Using the spin of an open shell in a 2-RDM bound: 7 electrons in 6 orbitals of HS···H···AlH₂ with H1 1.37 Å from S and 2.25 Å from Al

The reacting complex HS···H···AlH₂, with H1 1.37 Å from S and 2.25 Å from Al, in a straight line. We keep 7 electrons in 6 atom-centred combinations of ROHF/6-31G* orbitals of the doublet, and freeze the other 26. They are 1 = sp(S), 2 = s(H1), 3 = sp(S→H1), 4 = p(S), 5 = sp(Al), 6 = p(Al).

H = Σ h_pq E_pq + ½ Σ (pq|rs)(E_pq E_rs − δ_qr E_ps), where E_pq = a_p†a_q + b_p†b_q, and a and b annihilate up and down electrons. Our bounds are for this finite model, defined by these rounded integrals, with h_pq = h_qp, (pq|rs) = (qp|rs) = (rs|pq) and all others zero. All energies are in millihartree.
h11 = −2945, h22 = −2486, h33 = −2840, h44 = −2592, h55 = −1418, h66 = −1114, h12 = −65, h13 = −240, h15 = −18, h23 = −366, h25 = −142, h35 = 31, h46 = −12
(11|11) = 572, (11|22) = 291, (11|33) = 459, (11|44) = 449, (11|55) = 156, (11|66) = 128, (22|22) = 834, (22|33) = 427, (22|44) = 315, (22|55) = 304, (22|66) = 208, (33|33) = 585, (33|44) = 449, (33|55) = 190, (33|66) = 148, (44|44) = 460, (44|55) = 168, (44|66) = 137, (55|55) = 388, (55|66) = 299, (66|66) = 312
(12|12) = 8, (13|13) = 59, (14|14) = 80, (15|15) = 1, (23|23) = 16, (24|24) = 3, (25|25) = 8, (26|26) = 1, (34|34) = 41, (56|56) = 36
(11|12) = 17, (11|13) = −10, (11|15) = 9, (11|23) = −13, (11|35) = 1, (11|46) = −2, (22|12) = −43, (22|13) = 53, (22|15) = −3, (22|23) = 28, (22|25) = −11, (22|35) = −4, (22|46) = 3, (33|12) = −1, (33|13) = 57, (33|15) = 6, (33|23) = 26, (33|25) = −6, (33|35) = −1, (44|12) = 4, (44|13) = 22, (44|15) = 6, (44|23) = 3, (44|35) = 1, (44|46) = −1, (55|12) = −15, (55|13) = 17, (55|15) = −7, (55|23) = 4, (55|25) = 9, (55|35) = −1, (66|12) = −8, (66|13) = 11, (66|15) = −3, (66|23) = 3, (66|25) = −1, (66|35) = 1, (66|46) = −2
(12|13) = −14, (12|15) = 1, (12|23) = −3, (13|23) = 15, (13|25) = −1, (13|35) = 1, (13|46) = 1, (14|16) = −2, (14|24) = 2, (14|26) = 1, (14|34) = 26, (14|45) = 3, (14|56) = 3, (15|25) = −1, (23|25) = −2, (23|35) = −1, (23|46) = 1, (24|26) = 1, (24|34) = 2, (24|56) = 2, (26|34) = 1, (26|56) = −2, (34|45) = 1, (34|56) = 3, (36|56) = 1, (45|56) = 1

How cheaply can we narrow the window on the energy E of the lowest doublet, and how much comes from its spin alone? The variational 2-RDM (two-electron reduced density matrix) lower bound, or bootstrap, is a semidefinite program. Its unknowns are the one- and two-body moments (expectation values), and it minimizes ⟨H⟩ under conditions that the true state meets. The moments that it finds, the minimizer, need not be those of any state. They can be taken real, and averaged over spin rotations and the changes of orbitals' signs that leave H unchanged. For an open shell, averaging over rotations makes the program smaller but the bound weaker. We start with the sum rules ⟨N⟩ = 7, ⟨E_pq N⟩ = 7⟨E_pq⟩ and ⟨S²⟩ = ¾, and with ⟨O†O⟩ ≥ 0 for every O that removes two electrons (the P condition), adds two (Q) or moves one (G). Our plan from the start is to take the state with Sz = S in place of the average over rotations. In the first step we compare that with some cheap conditions, and then we set a target for the gap. At each later step we try further conditions, going on to larger ones, up to a limit, if none gains much. We shortlist them by their results, and from that list keep the cheapest that meets the target, or else the cheapest that gains at least three quarters as much as the best.

For orbital 1, say, α1 = a1†a1, β1 = b1†b1, α1′ = 1 − α1, n1 = E11, m1 = 2 − n1, q1 = n1 − 1, and S1 is its spin. A configuration lists the number of electrons in each orbital. The upper bound comes from a trial state, here the lowest doublet eigenvector, at −11271.395. Its main configurations, with their weights rounded down, are 211210 53.5%, 202210 21.2%, 220210 14.0%, 221200 4.2%, 212200 3.9%, 201220 1.3%. Numbers are computed in floating point unless they are called proved. Proved bounds are rounded outwards. Unproved energies and gains can be off by 1 in their last digit, as we round them so that they add up. Working uses the printed numbers, an expectation value given without working uses the unrounded moments, and a 0 may be a small number rounded.

Step 1. P, Q and G give −11272.858, which leaves a gap of 1.463. We show a few of the moments, rounded, in units of 10⁻⁴. We mostly pick ones that differ a lot from the trial state's, or that a test below depends on.
moment | meaning | trial state | minimizer
n6 | electrons in p(Al) | 46 | 100
m4n6 | holes in p(S) times electrons in p(Al) | 45 | 98
S2·S5 | spin correlation of s(H1) and sp(Al) | −638 | −773
S3·S5 | spin correlation of sp(S→H1) and sp(Al) | 546 | 654
S4·S6 | spin correlation of p(S) and p(Al) | −33 | −58
E52 | an electron from s(H1) to sp(Al) | 3289 | 3377
E64 | an electron from p(S) to p(Al) | 917 | 1115
Against the trial state, the minimizer changes the terms of H that move no electrons by +0.57. Among the others, it saves most on moving an electron from s(H1) to sp(Al) (−2.67).

To find the numbered tests, we scan thousands of simple inequalities and equations at the minimizer, and pick a few that it breaks, favouring short ones with a large estimated gain.

Erdahl's T2 condition is ⟨O†O + OO†⟩ ≥ 0 for any sum O of products of a creator followed by two annihilators. The three-body terms cancel.
(1) This tests the amplitude for moving two electrons from p(S) to s(H1) and sp(S→H1) with the T2 operators u = a2†a4a6, v = a3†a4a6 and w = b4†b3a6, writing (u,v) for ⟨u†v + vu†⟩.
(u,u) = ⟨α2′α4α6 + α2α4′α6′⟩ = ⟨α6 + α2α4′ − α2α6 − α4′α6⟩ = 50 + 19 − 25 − 44 = 0
(v,v) = ⟨α3′α4α6 + α3α4′α6′⟩ = ⟨α6 + α3α4′ − α3α6 − α4′α6⟩ = 50 + 34 − 38 − 44 = 2
(w,w) = ⟨β3β4′α6 + β3′β4α6′⟩ = ⟨1 − β3 − β4′ − α6 + β3β4′ + β3α6 + β4′α6⟩ = 10000 − 5534 − 44 − 50 + 34 + 39 + 5 = 4450
(u,v) = ⟨a3†a2α4′ − a3†a2α6⟩ = 14 − 13 = 1
(u,w) = ⟨a2†b3†b4a4⟩ = 120
(v,w) = ⟨a3†b3†b4a4⟩ = −91
For O = 20u − 14v − w, (O,O) = 400(0) + 196(2) + 4450 − 560(1) − 40(120) + 28(−91) = −3066, which is impossible. The trial state gives 1673. Mixing in 3066/4739 ≈ 65% of the trial state would repair it, so alone it can close at most that much of the gap.

T1 is like T2, but for products of three annihilators. Three sets in braces give the orbitals for each of O's three factors. We can ask that a few orbitals have a positive reduced density matrix, with only the electron numbers and spins that the other orbitals can complete. Its higher moments are new unknowns, shared with any other condition on those orbitals.
A condition's cost is its number of Lagrange multipliers: one for an equation or inequality, and r(r + 1)/2 for each spin block with r rows, which makes 2034 for P, Q and G. Its least eigenvalue is that of its matrix at the current minimizer, in the moments' units, with a row for each distinct product of operators. Its gain is the rise in the bound when we add it and solve again. A density matrix has a row for each allowed state. Higher moments are chosen to make the least eigenvalue as large as possible, even where kept conditions share them.
Instead of averaging over rotations, we can take the member |ψ⟩ of the multiplet with Sz = S. Its up and down moments are then separate unknowns, the sum rules say that N↑ − 4, N↓ − 3 and S₊ = Σ a_p†b_p annihilate it, and each block has one change in Sz instead of one spin.
To search for good orbitals for a type of condition, we estimate the gains of many choices, solve with up to three of the most promising, and list the best. Other candidates may just take the orbitals of a numbered test. In all we solve with 9 conditions, and list 6.
condition | cost | least eigenvalue | gain
(1) alone | 1 | – | 0.026
density matrix of {2,3,5} | 104 | −2.7 | 0.595
density matrices of {1,2,5} and {2,3,5} | 208 | −2.7 | 0.678
T1 on {1,3,4}{1,2,3,4}{1,2,4,5} | 685 | −26 | 0.547
T2 on {1,2,3,5}†{2,3,5}{2,3,5} | 744 | −38 | 0.625
P, Q and G for Sz = S | 5772 | – | 1.177
Taking Sz = S gains most in this table, but we put a low cap on the others' cost. Adding all of T1 instead would gain 0.887 at a cost of 2695. As planned, we take Sz = S from now on, and the gap falls to 0.286. We set a target of 0.05.

Step 2. The unit is now 10⁻⁵.
moment | meaning | trial state | minimizer
n6 | electrons in p(Al) | 457 | 725
q3m4 | excess electrons in sp(S→H1) times holes in p(S) | 184 | 270
α5 − β5 | spin density of sp(Al) | 88184 | 88008
α6 − β6 | spin density of p(Al) | 38 | 217
E52 | an electron from s(H1) to sp(Al) | 32888 | 33007

The negative eigenvalues of the whole T1 matrix, over spin orbitals, add up to −744 in those units, with most weight on products of the orbitals 235 (13%), 223 (7%), 556 (6%) and 356 (5%). Those of T2 add up to −4623, led by 3†23 (4%), 2†23 (4%), 2†25 (3%) and 2†35 (3%).

(2) In a doublet, the spins of s(H1) and sp(S→H1) are correlated equally along every axis, since 3 S2z S3z − S2·S3 has spin 2, which can't couple ½ to ½.
⟨3 S2z S3z − S2·S3⟩ = ⟨½ α2α3 − ½ β2α3 − ½ α2β3 + a2†b3†b2a3 + ½ β2β3⟩ = ½(9065) − ½(35038) − ½(26763) + 26294 + ½(131) = −8.5, which is impossible.

(3) X = β2 + β3 − β1′ − α4′ takes integer values, so X(X − 1) ≥ 0.
⟨½X(X − 1)⟩ = ⟨β1′ + α4′ − β1′β2 − β1′β3 + β1′α4′ + β2β3 − β2α4′ − β3α4′⟩ = 354 + 344 − 178 − 298 + 1 + 131 − 123 − 249 = −18, which is impossible. The trial state gives 3.1. So alone it can close at most 18/21.1 ≈ 85% of the gap.

T2′ extends T2 by letting each of its two squares add its own single annihilators, on any of the same orbitals, to O. Braces limit O to some orbitals. Spin-resolved P, Q and G count only the part of O|ψ⟩ whose spin equals its Sz = M ≥ 0. With O′ = [S₊, O] and O″ = [S₊, O′], its squared norm is ⟨O†O⟩ − ⟨O′†O′⟩/(2M + 2) + ⟨O″†O″⟩/(2(2M + 2)(2M + 3)). The quadrupole sum rules say that all two-body operators of spin 2 have zero expectation in a doublet.
We solve with 15 conditions, and list 11.
condition | cost | least eigenvalue | gain
(3) alone | 1 | – | 0.015
density matrix of {1,2} | 26 | – | 0.001
T2 on {1,2} | 116 | 87 | 0.000
quadrupole sum rules | 120 | – | 0.053
density matrices of all pairs | 390 | – | 0.002
T1 on {6}{2,5,6}{2,3,4,5} | 492 | −50 | 0.104
T2 on {2,3}†{2,5}{2,3,5} | 548 | −19 | 0.028
T2′ on {2,3,5}†{3}{2,5} | 642 | −20 | 0.039
spin-resolved P | 786 | −6.6 | 0.005
spin-resolved Q | 786 | −16 | 0.033
spin-resolved G | 3294 | −70 | 0.152
We keep spin-resolved G, and the gap falls to 0.134.

Step 3. The unit is now 10⁻⁶.
moment | meaning | trial state | minimizer
m4 | holes in p(S) | 4839 | 5801
n6 | electrons in p(Al) | 4567 | 6006
α5 − β5 | spin density of sp(Al) | 881836 | 880983
α6 − β6 | spin density of p(Al) | 377 | 982
E64 | an electron from p(S) to p(Al) | 91741 | 96538

The negative eigenvalues of T1 add up to −2619, led by 235 (12%), 223 (11%), 233 (7%) and 466 (6%). Those of T2 add up to −18826, led by 2†46 (4%), 3†23 (3%), 2†23 (3%) and 3†46 (3%).

(4) In a doublet, the spins of p(S) and p(Al) are correlated equally along every axis, since 3 S4z S6z − S4·S6 has spin 2, which can't couple ½ to ½.
⟨3 S4z S6z − S4·S6⟩ = ⟨−½ α4′α6 + ½ β4′α6 + ½ α4′β6 + a4†b6†b4a6 − ½ β4′β6⟩ = −½(3012) + ½(304) + ½(4) + 2533 − ½(2468) = −53, which is impossible.

A triangle inequality says that the probabilities of an occupation pattern on three spin orbitals and of its opposite have a nonnegative sum.
We solve with 11 conditions, and list 8.
condition | cost | least eigenvalue | gain
density matrix of {1,2} | 26 | – | 0.000
T2 on {1,2} | 116 | 851 | 0.000
quadrupole sum rules | 120 | – | 0.033
T2 on {3,4}†{2}{3,4,5} | 384 | −83 | 0.004
T1 on {6}{2,5,6}{2,3,4,5} | 492 | −164 | 0.027
spin-resolved P | 786 | −13 | 0.001
spin-resolved Q | 786 | −60 | 0.009
all triangle inequalities | 880 | 12 | 0.000
We keep the quadrupole sum rules, and the gap falls to 0.101.

Step 4. The unit is now 10⁻⁵.
moment | meaning | trial state | minimizer
n6 | electrons in p(Al) | 457 | 566
α5 − β5 | spin density of sp(Al) | 88184 | 88121
α6 − β6 | spin density of p(Al) | 38 | 82
E64 | an electron from p(S) to p(Al) | 9174 | 9545
E23E52 | electrons from sp(S→H1) to s(H1) and from s(H1) to sp(Al) | 34000 | 34051
Against the trial state, the minimizer changes the terms of H that move no electrons by +0.121. Among the others, it saves most on moving an electron from p(S) to p(Al) (−0.108), then an electron from s(H1) to sp(Al) (−0.066), then a pair from sp(Al) to p(Al) (−0.038).

The negative eigenvalues of T1 add up to −193, led by 235 (12%), 223 (11%), 233 (7%) and 466 (7%). Those of T2 add up to −1341, led by 2†46 (4%), 3†46 (3%), 2†23 (3%) and 3†23 (3%).

(5) This tests the amplitude for moving an electron from sp(S→H1) to sp(Al) with the T2 operators u = b4†a2a3, v = b4†a2a5 and w = b3†a2a4.
(u,u) = ⟨α2α3β4′ + α2′α3′β4⟩ = ⟨1 − α2 − α3 − β4′ + α2α3 + α2β4′ + α3β4′⟩ = 78
(v,v) = ⟨α2β4′α5 + α2′β4α5′⟩ = ⟨1 − α2 − β4′ − α5 + α2β4′ + α2α5 + β4′α5⟩ = 65
(w,w) = ⟨α2β3′α4 + α2′β3α4′⟩ = ⟨α2 − α2β3 − α2α4′ + β3α4′⟩ = 19891
(u,v) = ⟨−a5†a3 + a5†a3α2 + a5†a3β4′⟩ = −58
(u,w) = ⟨−a3†b3†b4a4⟩ = 554
(v,w) = ⟨−a5†b3†b4a4⟩ = 315
For O = 20u + 20v − w, (O,O) = 400(78) + 400(65) + 19891 + 800(−58) − 40(554) − 40(315) = −4069, which is impossible. The trial state gives 3448.

We solve with 15 conditions, and list 10.
condition | cost | least eigenvalue | gain
density matrix of {1,2} | 26 | – | 0.000
T2 on {1,2} | 116 | 85 | 0.000
T2 on {3,4}†{2}{3,4,5} | 384 | −5.2 | 0.002
T1 on {6}{2,5,6}{2,3,4,5} | 492 | −12 | 0.014
T1 on {2,3,5,6} | 620 | −12 | 0.015
spin-resolved P | 786 | −0.61 | 0.002
spin-resolved Q | 786 | −2.5 | 0.006
density matrices of {1,2,3}, {1,2,5}, {2,3,5} and {3,4,6} | 872 | – | 0.055
T2′ on {2,3,5}†{6}{2,3,5} | 1350 | −6.4 | 0.006
T2 on {2,3}†{4,6}{2,3,5} | 1488 | −9.9 | 0.010
We keep the density matrices of {1,2,3}, {1,2,5}, {2,3,5} and {3,4,6}, and the gap falls to 0.046.

That meets the target. All three spin-resolved conditions and the quadrupole sum rules, in place of our additions, would leave 0.093. Leaving out each addition in turn would lose 0.019, 0.010 and 0.055. For comparison, P, Q and G for Sz = S would leave 0.042 with all of T1 at a cost of 8610, or 0.000 with all of T2′ at a cost of 109632.

For the conditions that we kept, the Lagrange multipliers write H as a constant plus terms with nonnegative expectation values (a sum-of-squares certificate, too long to print). Rounding them and the trial state, checking in exact arithmetic and rounding the result outwards proves −11271.441 ≤ E ≤ −11271.394.
Evaluating the certificate in the trial state shows where the remaining gap is, rounded so as to add up: 0.010 in P, 0.005 in Q, 0.002 in G, 0.022 in spin-resolved G and 0.007 in the density matrices of {1,2,3}, {1,2,5}, {2,3,5} and {3,4,6}. The other condition has under 0.001.